Be₂⁷⁺ at a bond length of 1, lowest δu state: a lower bound from the local energy, built term by term

An electron moves around two fixed nuclei on the z axis: A, of charge 4, at z = −0.5, and B, of charge 4, at z = 0.5. Its distances are a from A and b from B. E is the lowest level with angular momentum 2 about the z axis that is odd in z. In atomic units, without the constant Coulomb energy between A and B,
  H = −∇²/2 + V, with V = −4/a − 4/b.
A large variational calculation gives E ≈ −1.99209 (computed), and the continuum for this symmetry starts at 0. The task is to prove a lower bound without a basis set.

Use the prolate spheroidal coordinates λ = a + b and μ = a − b, and let p = λ² − μ², so that λ ≥ 1, −1 ≤ μ ≤ 1 and V = −16λ/p. The lowest state is unique and has no nodes beyond those that its symmetry forces, so it is χ times a function of λ and μ that is even in μ, where χ = (x + iy)²z. As ∇²χ = 0, ∇²(χf) = χΔf, where Δf = ∇²f + 2∇χ·∇f/χ. Then
  |∇λ|² = 4(λ² − 1)/p, |∇μ|² = 4(1 − μ²)/p, ∇λ·∇μ = 0, Δλ = 32λ/p − 8/(λp), Δμ = 8/(μp) − 32μ/p.

The local energy of φ = χ exp(−S) is
  W = Hφ/φ = V + ΔS/2 − |∇S|²/2.
For any state ψ of this form, integration by parts gives ⟨ψ|H − W|ψ⟩ = ∫|∇ψ − ψ∇φ/φ|²/2 ≥ 0, so E ≥ inf W (Barta's inequality). Here S must be finite inside the region. It may have cusps, but no kink across a surface, which would add a delta function to W. W is concave in the coefficients of S, so optimizing them is a convex problem with one constraint for each configuration, and only a few constraints are active. Adding a multiple of f to S changes W at the rate Δf/2 − ∇S·∇f. It can raise the best bound by at most its coefficient times the sum of these rates, weighted by the active constraints' Lagrange multipliers. Limits are for ε → 0⁺. Where W diverges, the constraint is that its leading coefficient is not negative, and the rates are those of that coefficient. The rates use the printed coefficients. Multipliers and optimized values are only computed. The multipliers add up to 1, apart from those where W diverges, and negligible ones are left out. “Proved” means that W ≥ the bound, with its denominators cleared, was verified rigorously for all configurations by Bernstein subdivision. Proved bounds are rounded down, and the gaps and their percentages come from the bounds and E as printed.

Start with S = αλ, for which
  W = −4α/(λp) − 2α²(λ² − 1)/p + 16(α − 1)λ/p.
With α = 1.34, E ≥ −3.6 is proved, which leaves a gap of 1.6 to the computed E.
At the optimum, the active constraints are:
  (1) λ = 1/ε + 1, μ = 0 (far away, in the midplane): W → −2α², multiplier 1
  (2) λ = 1 + ε, μ = 1 (at B): εW → 6α − 8, multiplier 0.89

Each new term comes from a scan of simple ones, with constants sized from the variational wave function. Every candidate in turn is added, with all the coefficients roughly optimized, and one is picked by how much of the gap it closes, with a penalty for a long Δf. The other candidates shown are sampled afterwards, favouring those that gain, but leaving out any that beat it or nearly tie. Pairs of the candidates shown are tried too, though some may be skipped. A pair is kept only if it looks clearly better than those tried that include the term picked and have no tiny coefficient. The search also tries dropping a term that it added earlier, or changing any constant in it. These tries are reported only when they are adopted.

Round 1. About 25 candidates are tried for a term βf, including these:
  f = ln(10 + λ²), Δf = (24(3λ² − 1)/(10 + λ²) + 16(λ² − λ⁴)/(10 + λ²)²)/p.
  f = μ²/(2 + λ), Δf = (24(1 − 3μ²)/(2 + λ) + 8μ²/(λ(2 + λ)²) − 32λμ²/(2 + λ)² + 8μ²(λ² − 1)/(2 + λ)³)/p.
  f = 1/λ², Δf = −8(1/λ⁴ + 5/λ²)/p.
  f = ln(λ), Δf = 4(7 − 1/λ²)/p.
With all the coefficients optimized again:
  f | rates at (1), (2) | weighted sum | best β | bound
  ln(10 + λ²) | 0, 1.1 | 0.98 | 0.84 | −3.05
  μ²/(2 + λ) | 0, −4.7 | −4.2 | −0.21 | −2.75
  1/λ² | 0, −12 | −11 | −0.86 | −2.14
  ln(λ) | 0, 6 | 5.3 | 0.35 | −2.11
Keep ln(λ), so that S = αλ + β ln(λ).
With β = 0.36 and α = 0.98, E ≥ −2.108 is proved, which leaves a gap of 0.12.
At the optimum, the active constraints are:
  (1) λ = 4.1, μ = 1 (on the axis, 1.6 from B): multiplier 1
  (2) λ = 1 + ε, μ = 1 (at B): εW → 6α + 6β − 8, multiplier 0.026
Constraint (1) lies on μ = 1, where
  W = −2β/λ² − 4β/(λ²(λ² − 1)) − 4α/(λ(λ² − 1)) + 16β/(λ² − 1) + 16(α − 1)λ/(λ² − 1) − 2(β/λ + α)².

Round 2. About 18 candidates are tried for a term γf, including these:
  f = ln(1 + μ²), Δf = (24(1 − 3μ²)/(1 + μ²) + 16(μ⁴ − μ²)/(1 + μ²)²)/p.
  f = ln(10 + λ²).
  f = λμ², Δf = 8(3λ − μ²/λ − 5λμ²)/p.
  f = ln(50 + λ² − μ²), Δf = (16(λ² − μ² − λ⁴ + μ⁴)/(50 + λ² − μ²)² − 24(2 − 3λ² − 3μ²)/(50 + λ² − μ²))/p.
  f = λ/(5 + λ), Δf = (−8/(λ(5 + λ)) + 32λ/(5 + λ) + 8(2 − 5λ²)/(5 + λ)² + 8(λ³ − λ)/(5 + λ)³)/p.
  f = μ²/(10 + λ), Δf = (24(1 − 3μ²)/(10 + λ) + 8μ²/(λ(10 + λ)²) − 32λμ²/(10 + λ)² + 8μ²(λ² − 1)/(10 + λ)³)/p.
With all the coefficients optimized again:
  f | rates at (1), (2) | weighted sum | best γ | bound
  ln(1 + μ²) | −0.76, −6 | −0.92 | −0.085 | −2.031
  ln(10 + λ²) | −0.094, 1.1 | −0.065 | −0.13 | −2.099
  λμ² | −6.4, −6 | −6.6 | −0.014 | −2.029
  ln(50 + λ² − μ²) | 0.030, 0.48 | 0.042 | 3.1 | −2.017
  λ/(5 + λ) | −0.038, 0.83 | −0.016 | −1.1 | −2.091
  μ²/(10 + λ) | −0.11, −1.1 | −0.14 | −0.81 | −2.012
Keep μ²/(10 + λ), so that S = αλ + β ln(λ) + γμ²/(10 + λ).
With γ = −0.8, β = 0.293 and α = 0.946, E ≥ −2.0124 is proved, which leaves a gap of 0.020.
At the optimum, the active constraints are:
  (1) λ = 3.96, μ = 0 (in the midplane): multiplier 0.5
  (2) λ = 4.56, μ = 1 (on the axis, 1.8 from B): multiplier 0.49
  (3) λ = 1, μ = 0 (between A and B, in the midplane): W = 12α + 12β + 12γ/11 − 16, multiplier 0.01
Constraint (1) lies on μ = 0, where
  W = −2β(λ² − 1)/λ⁴ − 4β/λ⁴ − 4α/λ³ + 16β/λ² + 16(α − 1)/λ + 12γ/(λ²(10 + λ)) − 2(β/λ + α)²(λ² − 1)/λ².

Round 3. About 15 candidates are tried for a term δf, including these:
  f = λμ².
  f = ln(10 + λ²).
  f = 1/λ².
  f = ln(0.1 + μ²), Δf = (24(1 − 3μ²)/(0.1 + μ²) + 16(μ⁴ − μ²)/(0.1 + μ²)²)/p.
One more from the sample is left out, because its weighted sum of rates is unreliable.
With all the coefficients optimized again:
  f | rates at (1), (2), (3) | weighted sum | best δ | bound
  λμ² | 3.0, −5.9, 12 | −1.3 | −0.0038 | −2.0086
  ln(10 + λ²) | 0.016, −0.17, 2.2 | −0.053 | −0.16 | −2.0042
  1/λ² | 0.041, 0.036, −24 | −0.20 | −0.085 | −2.0006
  ln(0.1 + μ²) | 7.7, −1.1, 120 | 4.5 | 0.00090 | −2.0112
Keep 1/λ², so that S = αλ + β ln(λ) + γμ²/(10 + λ) + δ/λ².
With δ = −0.08, γ = −0.8, β = 0.146 and α = 0.975, E ≥ −2.0008 is proved, which leaves a gap of 0.0087.
At the optimum, the active constraints are:
  (1) λ = 5.2, μ = 1 (on the axis, 2.1 from B): multiplier 0.69
  (2) λ = 3, μ = 0 (in the midplane): multiplier 0.26
  (3) λ = 2, μ = 0 (in the midplane): multiplier 0.05

Round 4. Try other constants in the term μ²/(10 + λ), written as μ²/(k + λ):
  k = 2: −2.0140
  k = 5: −2.0058
  k = 30: −1.9956
  k = 50: −1.9944
Keep k = 50, so that S = αλ + β ln(λ) + γμ²/(50 + λ) + δ/λ².
With δ = −0.12, γ = −3.04, β = 0.1 and α = 0.9854, E ≥ −1.9945 is proved, which leaves a gap of 0.0024.
At the optimum, the active constraints are:
  (1) λ = 5.2, μ = 1 (on the axis, 2.1 from B): multiplier 0.62
  (2) λ = 3.8, μ = 0 (in the midplane): multiplier 0.24
  (3) λ = 2.3, μ = 0 (in the midplane): multiplier 0.14

Round 5. About 12 candidates are tried for a term ηf, including these:
  f = ln(10 + λ² − μ²), Δf = (16(λ² − μ² − λ⁴ + μ⁴)/(10 + λ² − μ²)² − 24(2 − 3λ² − 3μ²)/(10 + λ² − μ²))/p.
  f = ln(0.3 + μ²), Δf = (24(1 − 3μ²)/(0.3 + μ²) + 16(μ⁴ − μ²)/(0.3 + μ²)²)/p.
  f = λμ².
  f = ln(10 + λ²).
  f = ln(1 + μ²).
With all the coefficients optimized again:
  f | rates at (1), (2), (3) | weighted sum | best η | bound
  ln(10 + λ² − μ²) | −0.28, 0.049, 0.89 | −0.037 | −0.048 | −1.99287
  ln(0.3 + μ²) | −0.71, 2.8, 7.6 | 1.3 | 0.0011 | −1.99389
  λμ² | −5.7, 3.2, 5.2 | −2.0 | −0.00098 | −1.99306
  ln(10 + λ²) | −0.292, 0.0826, 1.04 | −0.016 | −0.059 | −1.99378
  ln(1 + μ²) | −0.46, 0.83, 2.3 | 0.24 | 0.0050 | −1.99391
Keep ln(10 + λ² − μ²), so that S = αλ + β ln(λ) + γμ²/(50 + λ) + δ/λ² + η ln(10 + λ² − μ²).
With η = −0.048, δ = −0.073, γ = −3.08, β = 0.12 and α = 0.99576, E ≥ −1.99288 is proved, which leaves a gap of 0.00079.
At the optimum, the active constraints are:
  (1) λ = 3.48, μ = 0.54 (1.5 from B): multiplier 0.61
  (2) λ = 6.7, μ = 1 (on the axis, 2.9 from B): multiplier 0.37
  (3) λ = 1.7, μ = 0 (in the midplane): multiplier 0.02

Round 6. Try other constants in the term μ²/(50 + λ), written as μ²/(k + λ):
  k = 10: −1.99802
  k = 20: −1.99489
  k = 100: −1.99243
  k = 300: −1.99265
Keep k = 100, so that S = αλ + β ln(λ) + γμ²/(100 + λ) + δ/λ² + η ln(10 + λ² − μ²).
With η = −0.036, δ = −0.09, γ = −5.93, β = 0.1077 and α = 0.9951, E ≥ −1.99245 is proved, which leaves a gap of 0.00036.

In all, S = 0.9951λ + 0.1077 ln(λ) − 5.93μ²/(100 + λ) − 0.09/λ² − 0.036 ln(10 + λ² − μ²)
gives E ≥ −1.99245. The gap is 0.022% of the first one, and 0.018% of the binding energy. Optimized, all the terms give −1.99243, and leaving out one that was added earlier would give:
  without ln(λ): −1.9976
  without μ²/(100 + λ): −2.042
  without 1/λ²: −2.0022